H₂⁺ at a bond length of 4 in a trap: a two-sided bound from Temple's inequality, and the terms that raise the lower bound

An electron moves around two fixed nuclei on the z axis: A, of charge 1, at z = −2, and B, of charge 1, at z = 2. Its distances are a from A, b from B and r from the origin. A harmonic trap of frequency 0.3 is centred on the origin. E is the ground-state energy. In atomic units, without the constant Coulomb energy between A and B,
  H = −∇²/2 + V, with V = −1/a − 1/b + 9r²/200.
The task is to bound E from both sides, without a basis set. Proved bounds are rounded outwards at each step, starting from unrounded values. The window and the final percentages come from the printed energies, and a number after “at most” is rounded up.

Use the prolate spheroidal coordinates λ = (a + b)/4 and μ = (a − b)/4, and let p = λ² − μ², so that λ ≥ 1, −1 ≤ μ ≤ 1 and V = 9(−1 + λ² + μ²)/50 − λ/p. The lowest state is unique and has no nodes, so it is a function of λ and μ that is even in μ. With Δ = ∇²,
  |∇λ|² = (λ² − 1)/(4p), |∇μ|² = (1 − μ²)/(4p), ∇λ·∇μ = 0, Δλ = λ/(2p), Δμ = −μ/(2p).

Let E₁ be the next level among states of this form, or the start of their continuum if there is none. On these states (H − E)(H − E₁) ≥ 0, as no level lies between. For a trial state with mean ⟨H⟩ < E₁ and variance σ² = ⟨H²⟩ − ⟨H⟩², that gives
  ⟨H⟩ − σ²/(E₁ − ⟨H⟩) ≤ E ≤ ⟨H⟩ (Temple's inequality).
E₁ may be replaced by a proved lower bound that is still above ⟨H⟩, but not by a variational estimate, which is too high. So first bound E₁ from below.

Share the kinetic energy between K = −κ∇²/2 − 1/a − 1/b and L = −η²∇²/2 + 9r²/200, with κ + η² = 1.
Take K first. In every state of this symmetry ⟨1/a⟩ = ⟨1/b⟩, so both nuclei may be put at A. Dropping the condition on parity can then only lower each level. The result is hydrogen-like, with levels −2/(κn²), and among all states with this angular momentum about the axis there is one with n = 1 below those with n = 2. So its two lowest levels are at least K₀ = −2/κ and K₁ = −1/(2κ).
Now take L. This is an oscillator with frequencies 0.3η across the axis and 0.3η along it. So its two lowest levels are at least L₀ = 0.45η and L₁ = 1.05η.
By Weyl's inequality, E₁ is at least K₁ + L₀ and at least K₀ + L₁. Scan η from 0 to 0.95 in steps of 0.05. Some of the results, including the best, are:
  η | K₁ + L₀ | K₀ + L₁
  0 | −0.500 | −2.000
  0.3 | −0.415 | −1.883
  0.6 | −0.512 | −2.495
  0.9 | −2.227 | −9.582
  0.35 | −0.413 | −1.912
The best is η = 0.35, which proves E₁ ≥ −0.413.

So use E₁ ≥ −0.413. Now take ψ = P exp(−S). For any function g,
  H(g exp(−S)) = (Wg + ∇S·∇g − Δg/2) exp(−S), with W = V + ΔS/2 − |∇S|²/2.
The variance is the mean square of Hψ/ψ − ⟨H⟩, the deviation of the local energy. Each round shows how much of it lies in a few regions, but chooses its term by scanning a fixed list of 13 terms for P and 3 for S, with S limited to three terms in all. A constant in a denominator is tried at two values, and the better is used. Terms are ranked by the lower bound that they give. The best term, one of the next four, the one with the lowest ⟨H⟩ and a few drawn at random are shortlisted and optimized more thoroughly, and the best of them is kept. A large variational calculation, which is no part of the proof, is done first to set the regions and the constants, to measure gains and to judge when to stop.
The tables below are only computed. Those of the shortlists use unrounded values, and leave out near-ties with the best. For each state that is kept, P is optimized again after S is rounded, and ⟨H⟩ and σ² are enclosed by quadrature with rigorous error bounds.

Start with S = 2.9λ and P = 1. The local energy is
  W = −1.05125(λ² − 1)/p + 0.18(−1 + λ² + μ²) − 0.275λ/p,
so its mean and variance follow from those of its terms, which are shown rounded:
  term | mean | covariances with the terms so far
  (λ² − 1)/p | 0.3775 | 0.05951
  −1 + λ² + μ² | 0.8587 | 0.1584, 0.5552
  λ/p | 1.0947 | −0.0133, −0.0579, 0.4283
Then ⟨H⟩ ≈ −0.5433 and σ² ≤ 0.0543. Temple's correction is at most 0.0543/0.130 ≤ 0.418, which proves −0.962 ≤ E ≤ −0.543.

Round 1. Of four regions, which may overlap, those with the most variance are:
  region | probability | share of σ² | mean deviation there
  min(a, b) < 0.5 | 3% | 55% | −0.69
  λ < 1.03 | 10% | 29% | 0.14
  μ² < 0.01 | 13% | 5% | 0.11
With S = αλ, some shortlisted terms for P have these values of ∇S·∇g − Δg/2:
  g = μ²: (3μ² − 1)/(4p)
  g = 1/λ: (1/λ³ + α/λ² − α)/(4p)
  g = μ⁴: (5μ⁴ − 3μ²)/(2p)
With all the parameters optimized again for each shortlisted term:
  term | its coefficient | ⟨H⟩ | σ² | lower bound
  μ² in P | 1.2 | −0.5812 | 0.0116 | −0.650
  1/λ in P | no gain (meaning under about 1% of what is left to gain)
  μ⁴ in S | −0.37 | −0.5665 | 0.0200 | −0.697
  μ² in S | −0.69 | −0.5812 | 0.00766 | −0.627
  μ⁴ in P | 0.56 | −0.5710 | 0.0165 | −0.676
Keep μ² in S. Rounded, S = 2.76λ − 0.7μ² and P = 1.
Then ⟨H⟩ ≈ −0.58124 and σ² ≤ 0.00766. Temple's correction is at most 0.00766/0.168 ≤ 0.0456, which proves −0.6269 ≤ E ≤ −0.5812.

Round 2. Of four regions, which may overlap, those with the most variance are:
  region | probability | share of σ² | mean deviation there
  min(a, b) < 0.5 | 7% | 12% | −0.01
  λ < 1.03 | 9% | 14% | 0.09
  λ > 1.61 | 10% | 55% | 0.14
With S = αλ + βμ², some shortlisted terms for P have these values of ∇S·∇g − Δg/2:
  g = μ⁶: (3(7μ⁶ − 5μ⁴) + 12β(μ⁶ − μ⁸))/(4p)
  g = λ²μ²: (−λ² + μ² − 2αλμ² + 4βλ²μ² + 2αλ³μ² − 4βλ²μ⁴)/(4p)
  g = λ: (−α − λ + αλ²)/(4p)
  g = λ³: (3λ − 3αλ² − 6λ³ + 3αλ⁴)/(4p)
With all the parameters optimized again for each shortlisted term:
  term | its coefficient | ⟨H⟩ | σ² | lower bound
  μ⁶ in P | −0.023 | −0.581532 | 0.00749 | −0.6260
  λ²μ² in P | −0.059 | −0.580712 | 0.00731 | −0.6243
  λ in P | −4.8 | −0.585326 | 8.19×10⁻⁴ | −0.59008
  λ³ in P | 3.1 | −0.585602 | 2.25×10⁻⁴ | −0.58690
  λ² in S | 0.44 | −0.585637 | 1.57×10⁻⁴ | −0.58655
Keep λ² in S. Rounded, S = 1.62λ − 0.76μ² + 0.443λ² and P = 1.
Then ⟨H⟩ ≈ −0.5856495 and σ² ≤ 1.56×10⁻⁴. Temple's correction is at most 1.56×10⁻⁴/0.172 ≤ 9.07×10⁻⁴, which proves −0.586557 ≤ E ≤ −0.585649.

Round 3. Of four regions, which may overlap, those with the most variance are:
  region | probability | share of σ² | mean deviation there
  min(a, b) < 0.5 | 7% | 25% | −0.008
  λ < 1.03 | 9% | 25% | −0.002
  μ² < 0.01 | 8% | 15% | 0.016
With S = αλ + βμ² + γλ², some shortlisted terms for P have these values of ∇S·∇g − Δg/2:
  g = λμ⁴: (3λ(3μ⁴ − 2μ²) + 8βλ(μ⁴ − μ⁶) + αμ⁴(λ² − 1) + 2γλμ⁴(λ² − 1))/(4p)
  g = 1/λ²: (3/λ⁴ + 2α/λ³ − 1/λ² + 4γ/λ² − 2α/λ − 4γ)/(4p)
  g = μ²: (−1 + 3μ² + 4βμ² − 4βμ⁴)/(4p)
With all the parameters optimized again for each shortlisted term:
  term | its coefficient | ⟨H⟩ | σ² | lower bound
  1/(0.5 + λ + μ) + 1/(0.5 + λ − μ) in P | −0.011 | −0.58567717 | 1.33×10⁻⁴ | −0.586446
  λμ⁴ in P | −0.034 | −0.58572929 | 4.23×10⁻⁵ | −0.585974
  1/λ² in P | 0.015 | −0.58563549 | 1.56×10⁻⁴ | −0.586538
  μ² in P | 0.38 | −0.58576388 | 5.29×10⁻⁶ | −0.5857945
Keep μ² in P. Rounded, S = 1.627λ − 0.467μ² + 0.44λ² and P = 1 + 0.383μ².
Then ⟨H⟩ ≈ −0.58576383 and σ² ≤ 5.32×10⁻⁶. Temple's correction is at most 5.32×10⁻⁶/0.172 ≤ 3.10×10⁻⁵, which proves −0.5857949 ≤ E ≤ −0.5857638.

Round 4. Of four regions, which may overlap, those with the most variance are:
  region | probability | share of σ² | mean deviation there
  min(a, b) < 0.5 | 7% | 15% | 0.0017
  λ < 1.03 | 9% | 10% | −0.0015
  λ > 1.61 | 8% | 54% | −0.0004
With S = αλ + βμ² + γλ², some shortlisted terms for P have these values of ∇S·∇g − Δg/2:
  g = μ⁶: (3(7μ⁶ − 5μ⁴) + 12β(μ⁶ − μ⁸))/(4p)
  g = μ²/λ: (−1/λ + μ²/λ³ + αμ²/λ² + 3μ²/λ + 4βμ²/λ + 2γμ²/λ − αμ² − 4βμ⁴/λ − 2γλμ²)/(4p)
  g = 1/(0.5 + λ): (α(1 − λ²)/(0.5 + λ)² + 2γ(λ − λ³)/(0.5 + λ)² + λ/(0.5 + λ)² + (1 − λ²)/(0.5 + λ)³)/(4p)
With all the parameters optimized again for each shortlisted term:
  term | its coefficient | ⟨H⟩ | σ² | lower bound
  1/λ² in P | 0.023 | −0.58576473 | 2.44×10⁻⁶ | −0.5857788
  μ⁶ in P | 0.0065 | −0.58576403 | 4.71×10⁻⁶ | −0.5857913
  μ²/λ in P | 0.013 | −0.58576394 | 4.67×10⁻⁶ | −0.5857910
  1/(0.5 + λ) in P | 0.072 | −0.58576380 | 4.65×10⁻⁶ | −0.5857907
Keep 1/λ² in P. Rounded, S = 1.56λ − 0.467μ² + 0.458λ² and P = 1 + 0.391μ² + 0.024/λ².
Then ⟨H⟩ ≈ −0.58576471 and σ² ≤ 2.47×10⁻⁶. Temple's correction is at most 2.47×10⁻⁶/0.172 ≤ 1.44×10⁻⁵, which proves −0.5857792 ≤ E ≤ −0.5857647.

Round 5. Of four regions, which may overlap, those with the most variance are:
  region | probability | share of σ² | mean deviation there
  min(a, b) < 0.5 | 7% | 11% | 0.0007
  λ < 1.03 | 9% | 18% | 0.0014
  λ > 1.61 | 8% | 38% | −0.0007
With S = αλ + βμ² + γλ², some shortlisted terms for P have these values of ∇S·∇g − Δg/2:
  g = 1/(3 + λ): (α(1 − λ²)/(3 + λ)² + 2γ(λ − λ³)/(3 + λ)² + λ/(3 + λ)² + (1 − λ²)/(3 + λ)³)/(4p)
  g = μ⁴: (−6μ² + 10μ⁴ + 8βμ⁴ − 8βμ⁶)/(4p)
With all the parameters optimized again for each shortlisted term:
  term | its coefficient | ⟨H⟩ | σ² | lower bound
  1/(3 + λ) in P | −0.57 | −0.58576546 | 1.40×10⁻⁶ | −0.5857735
  μ²/λ in P | 0.018 | −0.58576557 | 1.13×10⁻⁶ | −0.5857721
  μ⁴ in P | −0.026 | −0.58576500 | 2.15×10⁻⁶ | −0.5857774
  μ⁶ in P | 0.0056 | −0.58576478 | 2.03×10⁻⁶ | −0.5857765
Keep μ²/λ in P. Rounded, S = 1.534λ − 0.465μ² + 0.465λ² and P = 1 + 0.377μ² + 0.026/λ² + 0.018μ²/λ.
Then ⟨H⟩ ≈ −0.585765574 and σ² ≤ 1.15×10⁻⁶. Temple's correction is at most 1.15×10⁻⁶/0.172 ≤ 6.69×10⁻⁶, which proves −0.58577227 ≤ E ≤ −0.58576557.

Round 6. Of four regions, which may overlap, those with the most variance are:
  region | probability | share of σ² | mean deviation there
  min(a, b) < 0.5 | 7% | 15% | 0.0002
  λ < 1.03 | 9% | 12% | 0.0004
  λ > 1.61 | 8% | 40% | −0.0007
With S = αλ + βμ² + γλ², some shortlisted terms for P have these values of ∇S·∇g − Δg/2:
  g = λ²μ²: (−λ² + μ² − 2αλμ² + 4βλ²μ² − 4γλ²μ² + 2αλ³μ² − 4βλ²μ⁴ + 4γλ⁴μ²)/(4p)
  g = 1/λ: (1/λ³ + α/λ² + 2γ/λ − α − 2γλ)/(4p)
With all the parameters optimized again for each shortlisted term:
  term | its coefficient | ⟨H⟩ | σ² | lower bound
  λ²μ² in P | 0.0010 | −0.58576559 | 1.12×10⁻⁶ | −0.5857721
  1/(0.5 + λ) in P | 0.37 | −0.58576567 | 8.18×10⁻⁷ | −0.5857704
  1/λ in P | 0.31 | −0.58576570 | 7.12×10⁻⁷ | −0.5857698
Keep 1/λ in P. Rounded, S = 1.4λ − 0.465μ² + 0.488λ² and P = 1 + 0.409μ² − 0.08/λ² + 0.071μ²/λ + 0.327/λ.
Then ⟨H⟩ ≈ −0.585765689 and σ² ≤ 7.18×10⁻⁷. Temple's correction is at most 7.18×10⁻⁷/0.172 ≤ 4.18×10⁻⁶, which proves −0.58576987 ≤ E ≤ −0.58576568.

Round 7. Of four regions, which may overlap, those with the most variance are:
  region | probability | share of σ² | mean deviation there
  min(a, b) < 0.5 | 7% | 27% | 0.0002
  λ < 1.03 | 9% | 19% | within ±0.00005
  λ > 1.61 | 8% | 26% | −0.0006
With S = αλ + βμ² + γλ², some shortlisted terms for P have these values of ∇S·∇g − Δg/2:
  g = λ: (−α − λ − 2γλ + αλ² + 2γλ³)/(4p)
With all the parameters optimized again for each shortlisted term:
  term | its coefficient | ⟨H⟩ | σ² | lower bound
  μ⁴ in P | no gain
  λμ⁴ in P | −0.0049 | −0.585765726 | 6.60×10⁻⁷ | −0.58576955
  1/(3 + λ) in P | −1.6 | −0.585765792 | 4.89×10⁻⁷ | −0.58576862
  λ²μ² in P | −0.0067 | −0.585765773 | 5.42×10⁻⁷ | −0.58576891
  λ in P | 0.087 | −0.585765788 | 4.95×10⁻⁷ | −0.58576865
  μ⁶ in P | 0.0063 | −0.585765766 | 3.43×10⁻⁷ | −0.58576775
Keep μ⁶ in P, although 1/(3 + λ) in P gives a lower ⟨H⟩. Rounded, S = 1.42λ − 0.44μ² + 0.4846λ² and P = 1 + 0.436μ² − 0.065/λ² + 0.067μ²/λ + 0.276/λ + 0.0068μ⁶.
Then ⟨H⟩ ≈ −0.585765760 and σ² ≤ 3.49×10⁻⁷. Temple's correction is at most 3.49×10⁻⁷/0.172 ≤ 2.03×10⁻⁶, which proves −0.58576780 ≤ E ≤ −0.58576576.
In one more round, the computed lower bound comes within the search's tolerance of the large calculation's E, and the search stops without proving it.

The window is 2.0×10⁻⁶ wide. The large variational calculation gives E ≈ −0.58576590 and E₁ ≤ 0.095 (computed). So 93% of the window lies below E, and a better bound on E₁ could cut Temple's correction by at most 75%.